Weighted clusters for the spin-1/2 ring-exchange model on a bond-depleted simple cubic lattice, J = (0.8, 1, 0.5), K = 0.05

Spins 1/2 sit on an infinite simple cubic lattice with 1/12 of its bonds removed. Its 3D cell has four sites (A1, A2, B1, B2), and B2(−1,0,0) is B2 shifted by (−1,0,0) cells. Each cell's eleven bonds form three symmetry classes:
class 1, J₁ = 0.8: A1–B2, A1–B2(−1,0,0), A1–B2(0,−1,0), A1–B2(−1,−1,0), A2–B1, A2–B1(1,0,0), A2–B1(0,1,0), A2–B1(1,1,0) (making sheets)
class 2, J₂ = 1: A1–A2(0,0,1) (making dimers)
class 3, J₃ = 0.5: A1–B1, A2–B2 (making dimers)
H = Σ J Sᵢ·Sⱼ + K Σ R counts each bond once, with K = 0.05 and ħ = 1. Each cell has a term R on the rings A1–B1–A2(−1,−1,0)–B2(−1,−1,0), A1–B1–A2(−1,0,0)–B2(−1,0,0), A1–B1–A2(0,−1,0)–B2(0,−1,0) and A1–B1–A2–B2. It is the cyclic permutation of the four spins plus its inverse. Bound the ground-state energy per site, e.

Bounds are rounded outwards (lower ones down, upper ones up). Unless stated otherwise, gaps and percentages come from the printed numbers.

Let c₁, c₂, c₃ be the means of ⟨S·S⟩ over each class and r that of ⟨R⟩ over the rings. Then e = 1.6 c₁ + 0.25 c₂ + 0.25 c₃ + 0.05 r. One bond has S·S = −3/4, 1/4 at total spin 0, 1, with levels −0.6, 0.2 in class 1; −0.75, 0.25 in class 2; −0.375, 0.125 in class 3. R lies between −2 and 2. Term by term, e ≥ −2 × 0.6 − (1/4) × 0.75 − (1/2) × 0.375 − 0.1 = −1.6750.

Any state bounds e from above. These repeat a unit along the given cell vectors, perhaps with commuting or disjoint gates on top, so that interval arithmetic can evaluate them on the infinite lattice.
optimized unit | repeated by | e ≤
eight unentangled spins | (1,1,2) (1,0,0) (0,1,0) | −0.525 + 10⁻⁶
one 16-site cluster | (1,1,0) (1,−1,0) (0,1,2) | −0.5914
one 16-site cluster joined by four 4-site gates | (1,1,2) (1,1,0) (1,−1,0) | −0.6344

For Anderson's cluster bound, spread one cell's total couplings, 6.4 for c₁, 1 for c₂, 1 for c₃ and 0.2 for r, over the matching terms in a cluster, to make an operator W. Averaged over its symmetry copies, ⟨W⟩ = 4e in the ground state, so e ≥ λ/4 for its lowest eigenvalue λ. The weights can be tuned, and other terms added with weights that cancel over equivalent places, since neither changes that average. These are six of 45 clusters tried with tuned weights, each the best trade-off of bound and simplicity in its size range, except V, picked as a weaker contrast:
I, A1 with five of its six neighbours and one further site: A1, A2(0,0,1), B1, B2(−1,0,0), B2(0,−1,0), B2(−1,−1,0), A2(−1,−1,0)
II, A1 with its six neighbours and one further site: A1, A2(0,0,1), B1, B2(−1,0,0), B2(0,−1,0), B2(−1,−1,0), B2, A2(−1,−1,0)
III, A1 with its six neighbours and four further sites: A1, A2(0,0,1), B1, B2, B2(−1,0,0), B2(0,−1,0), B2(−1,−1,0), A2, A2(−1,0,0), A2(0,−1,0), A2(−1,−1,0)
IV, A1 with its six neighbours and five further sites: A1, A2(0,0,1), B1, B2(0,0,1), B2, B2(−1,0,0), B2(0,−1,0), B2(−1,−1,0), A2, A2(−1,0,0), A2(0,−1,0), A2(−1,−1,0)
V, a hexagon with seven of its 22 neighbours: A1, B2, A1(1,1,0), A2(1,1,1), B1(1,1,1), A2(0,0,1), A1(1,0,0), A1(0,1,0), A2(1,0,1), A2(0,1,1), A1(1,1,1), B2(0,0,1), B2(1,1,1)
VI, A1 with its six neighbours and nine further sites: A1, A2(0,0,1), B1, B2(0,0,1), B2, B2(−1,0,0), B2(0,−1,0), B2(−1,−1,0), A1(1,0,0), A1(−1,0,0), A1(0,1,0), A1(0,−1,0), A2, A2(−1,0,0), A2(0,−1,0), A2(−1,−1,0)

The table has certified lower bounds on e, with the number of free weights in brackets. The gap is from a row's best bound to the best trial state's energy, relative to 0.6469, that state's depth below the infinite-temperature energy 0.0125.
cluster | sites | bonds by class | equal weights | tuned weights | added pair terms | added four-site terms | gap | seconds
I | 7 | 4+1+2 | −0.8524 | −0.7635 (3) | −0.7627 (5) | −0.7602 (11) | 19% | 0.1
II | 8 | 5+1+2 | −0.7866 | −0.7140 (4) | −0.7094 (10) | −0.7057 (52) | 11% | 0.4
III | 11 | 8+1+5 | −0.7525 | −0.7050 (2) | none free | none free | 11% | 0.2
IV | 12 | 8+1+6 | −0.7558 | −0.7050 (3) | −0.7044 (4) | none free | 11% | 0.7
V | 13 | 10+4+3 | −0.7913 | −0.7472 (6) | −0.7460 (17) | not run | 17% | 1
VI | 16 | 16+1+6 | −0.7809 | −0.6972 (4) | −0.6898 (9) | not run | 8.6% | 23
On VI, tuned weights close 57% of the gap from −0.7809 and added pair terms 5.1%. The 12 sites of IV beat the 13 of V by 0.0416.

Number the sites of VI from 1 to 16. Each row's terms share its weight evenly.
for | terms | equal weight | mean in a ground state of that W | tuned weight
c₁ | 1–5, 1–6, 1–7, 1–8 | 1.6 | −0.199 | 5.03
c₁ | 3–13, 3–14, 3–15, 3–16 | 1.6 | −0.369 | 0.67
c₁ | 5–9, 5–11, 6–10, 6–11, 7–9, 7–12, 8–10, 8–12 | 3.2 | −0.423 | 0.7
c₂ | 1–2 | 1 | −0.612 | 1
c₃ | 1–3 | 1/6 | −0.104 | 0.88
c₃ | 2–4 | 1/6 | −0.213 | 0.03
c₃ | 5–13, 6–14, 7–15, 8–16 | 2/3 | −0.245 | 0.09
r | 1–3–13–5, 1–3–14–6, 1–3–15–7, 1–3–16–8 | 0.2 | −0.169 | 0.2
Equal weights let c₁ be −0.423 on 5–9 but −0.199 on the equivalent 1–5. Tuning gives these two terms the weights 0.088 and 1.3, and both means become −0.346 in a mixture of the tuned W's lowest states. For total Sᶻ = 0, 1, 2, 3, 4, W's lowest levels are −2.7887, −2.7887, −2.7887, −2.7086, −2.5947, and no other sector goes below the least of them. With these rounded weights, interval Cholesky factorization proves W ≥ −2.7887, so e ≥ −0.6972.

That optimum still tells apart operators that the lattice makes equivalent. Added terms equalize the sets (a), (b) and (c) in turn, each the best of up to four tried, using three of the five further free weights.
set | added terms | mean just before its turn | weight
(a) | S·S on 1–4 | 0.158 | −0.31
(a) | S·S on 2–3 | 0.233 | 0.31
(b) | S·S on 1–13, 1–14, 1–15, 1–16 | 0.196 | −0.43
(b) | S·S on 9–13, 9–15, 10–14, 10–16, 11–13, 11–14, 12–15, 12–16 | 0.229 | 0.43
(c) | S·S on 3–9, 3–10, 3–11, 3–12 | −0.206 | 0.24
(c) | S·S on 5–14, 5–15, 6–13, 6–16, 7–13, 7–16, 8–14, 8–15 | −0.236 | −0.24
The eight earlier weights are now 4.86, 0.84, 0.7, 1, 0.84, −0.07, 0.23, 0.2. With this rounding, W ≥ −2.7628, so e ≥ −0.6907, a gain of 0.0065. With unrounded weights, the three steps bring 47%, 42% and 12% of the gain (101% in all, owing to rounding). The table's −0.6898 comes from a separate certificate, with all nine free weights tuned to seven decimals.

The best lower bound is the table's entry for VI with added pair terms, whose certificate isn't printed. So −0.6898 ≤ e ≤ −0.6344, which is 0.1094 to 0.1648 below the unentangled state's −0.525. Diagonalizing 20 sites with periods (1,2,0) (1,0,1) (1,−1,−1) gives an uncertified −0.5872, which the upper bound rules out for the infinite lattice.
uncertified mean | optimum of cluster VI | best trial state | difference × coefficient in e
c₁ | −0.3434 | −0.3135 | 0.0478
c₂ | −0.3254 | −0.3166 | 0.0022
c₃ | −0.2337 | −0.2195 | 0.0036
r | −0.0091 | 0.0245 | 0.0017
The last column adds up to 0.0553, which differs from cluster VI's gap of 0.0554 owing to rounding.

Retuning cluster III, without added terms, at other values of K gives these bounds, beside its uncertified means:
K | e ≥ | c₁ | c₂ | c₃ | r
−0.55 | −1.1045 | −0.15 | −0.07 | −0.54 | 1.30
−0.35 | −0.8881 | −0.27 | −0.17 | −0.48 | 0.85
−0.15 | −0.7519 | −0.33 | −0.24 | −0.36 | 0.49
0.25 | −0.7757 | −0.31 | −0.24 | −0.23 | −0.67
0.45 | −0.9551 | −0.21 | −0.19 | −0.20 | −1.16
0.85 | −1.5520 | −0.11 | −0.06 | −0.22 | −1.54
Used as a trial state at another K, the original ground state has energy e + (r)(K − 0.05), which can't be below that row's bound. Since e ≤ −0.6344, K = 0.25 gives r ≥ (−0.7757 + 0.6344)/0.2 ≥ −0.707 and K = −0.15 gives r ≤ (−0.7519 + 0.6344)/(−0.2) ≤ 0.588.